Stretching zero-point energy of glyoxylic acid

Consider the 6 bonds of glyoxylic acid (SMILES O=CC(=O)O), with the dihedrals O(terminal)–C–C–O near 180° and O–C–O–H near 0°, leaving out all other motion: 1 is C–C (1.534 Å, a = 1.94 Å⁻¹); 2 is C–O (1.199 Å, a = 2.22 Å⁻¹); 3 is C–O (1.205 Å, a = 2.23 Å⁻¹); 4 is C–O (1.334 Å, a = 2.23 Å⁻¹); 5 is C–H (1.117 Å, a = 1.97 Å⁻¹); 6 is O–H (0.974 Å, a = 2.32 Å⁻¹). With Δrᵢ a bond's extension and aᵢ its Morse parameter, let xᵢ = aᵢΔrᵢ ∈ ℝ, pᵢ = −i∂/∂xᵢ and yᵢ = 1 − exp(−xᵢ). Wilson's kinetic matrix and B3LYP/def2-SVP force constants, rounded and without couplings under 0.4%, give symmetric matrices g and f. In cm⁻¹, H = p·gp + y·fy, with

p·gp = 10.6p₁² + 12.1p₂² + 12.2(p₃² + p₄²) + 70.4p₅² + 95.7p₆² − 6.8p₁p₂ − 6.4p₁p₃ − 4.8p₁p₄ − 4p₁p₅ − 6.9p₂p₅ − 8.1p₃p₄ − 3.3p₄p₆,
y·fy = 25900y₁² + 73700y₂² + 70700y₃² + 35500y₄² + 31300y₅² + 36900y₆² + 9200y₁y₂ + 6600y₁y₃ + 3300y₁y₄ + 670y₁y₅ − 440y₁y₆ + 1100y₂y₄ + 6100y₂y₅ + 13000y₃y₄ + 930y₃y₅ − 930y₃y₆ + 320y₄y₅ + 1600y₄y₆.

Bound its lowest eigenvalue E. All claims are about this model, not about experiment.

Bounds, including any figure marked "at least", are rounded outwards (lower ones down, upper ones up); within lower bounds, ε and d·η/2 are rounded up, and the bonds' energies down. The percentages below come from the printed numbers.

Uncoupled, each bond would be a Morse oscillator with energy √(gᵢᵢfᵢᵢ) − gᵢᵢ/4, in all 521.316 + 941.311 + 925.680 + 655.053 + 1466.826 + 1855.258 = 6365.444. Since |2gᵢⱼpᵢpⱼ| ≤ ε(gᵢᵢpᵢ² + gⱼⱼpⱼ²) for ε = |gᵢⱼ|/√(gᵢᵢgⱼⱼ), and likewise for f, paying for the cross terms leaves the shares (0.131, 0.58, 0.386, 0.407, 0.807, 0.951) of the gᵢᵢ and (0.741, 0.819, 0.772, 0.776, 0.909, 0.959) of the fᵢᵢ. So E ≥ 162.9 + 649.09 + 505.8 + 368.6 + 1257.18 + 1771.85 = 4715.42, and with one quantum in bond 1 the next level is at least 5039.13.

Completing a square with any vector field F(x) gives p·gp ≥ div F − F·g⁻¹F. Take F = N(y − η) for a matrix N with diagonal d, so that div F = Σdᵢ(1 − yᵢ), and put η = f⁻¹d/2. What remains is a quadratic form, and

E ≥ tr N − d·η/2 whenever f − Nᵀg⁻¹N ⪰ 0.

For N = diag(254.5, 752.5, 641.4, 436.8, 1385.7, 1844) that matrix has the pivots 17300, 19400, 21200, 10200, 1020, 0.567, and E ≥ 5314.9 − 42.19. The choice N = √(gf) makes the matrix vanish. Its trace is half the sum of the harmonic frequencies 836.9, 1286.3, 1863.3, 1871.6, 2964.1, 3757.6, which before their rounding is at least 6289.93. It has d = (477.51, 927.95, 901.30, 624.20, 1480.13, 1878.84) and η = (0.00716, 0.00485, 0.00544, 0.00671, 0.0230, 0.0254), whose unrounded values give d·η/2 ≤ 49.40.

From above, take the product of exp(−bᵢ(1 − mᵢ)xᵢ + bᵢyᵢ), with b = (49.43, 78.04, 76.13, 53.94, 21.09, 19.64) and means ⟨y⟩ = m = (0.008, 0.0049, 0.00556, 0.00713, 0.023, 0.0254). Its energy is 3159.41 (kinetic) + 3158.79 (variances) + 50.23 (m·fm). Ritz's method multiplies it by polynomials in y. Each distance below is to the best opposite bound, 6240.53 or 6240.99, relative to the anharmonic correction 49.40.

method | bound | distance | time
N diagonal | ≥ 5272.71 | 1960% | 30 ms
N on bonds that meet (20 entries) | ≥ 6218.1 | 46% | 40 ms
N full (36 entries) | ≥ 6240.53 | 0.93% | 20 ms
degree 0 (1 function) | ≤ 6368.5 | 259% | 40 ms
degree 2 (28 functions) | ≤ 6252.5 | 24% | 40 ms
degree 4 (210 functions) | ≤ 6242.2 | 3.4% | 60 ms
degree 6 (924 functions) | ≤ 6241.11 | 1.2% | 80 ms
degree 8 (3003 functions) | ≤ 6240.99 | 0.93% | 200 ms

Temple's inequality cannot start, since 5039.13 is 1200 below the trial energy. So 6240.53 ≤ E ≤ 6240.99 for glyoxylic acid, and the uncoupled value is too high by at least 120.

Forcing some entries of N to zero, and maximizing its trace again, shows what the 5 kinds of pair with the largest |NᵢⱼNⱼᵢ| are worth; the loss is the fall in the lower bound. Couplings are relative to the geometric mean of the diagonal, and the correlation of the y's is the Ritz state's.

pairs | bonds | in g | in f | correlation | loss
(3,4) | C–O, C–O | −0.332 | 0.130 | −0.232 | 170
(1,3) | C–C, C–O | −0.281 | 0.077 | −0.181 | 160
(1,4) | C–C, C–O | −0.211 | 0.054 | −0.149 | 120
(1,2) | C–C, C–O | −0.300 | 0.105 | −0.201 | 140
(1,5) | C–C, C–H | −0.073 | 0.012 | −0.035 | 39

For other masses, recalculate the full N, and the Ritz value at degree 8 with b and m adapted to the new g. A deuteron on bond 5 makes g₅₅ = 37.97 and 5848.75 ≤ E ≤ 5849.23. A deuteron on bond 6 makes g₆₆ = 50.72 and 5740.04 ≤ E ≤ 5740.50. In this model deuterium therefore prefers bond 6 (O–H), by at least 100 cm⁻¹.

Gaps and ratios use the printed bounds unless stated. Intermediate decimals and uncertified values are each rounded from full precision. The final lower bound is that of the full N, kept to eight decimals.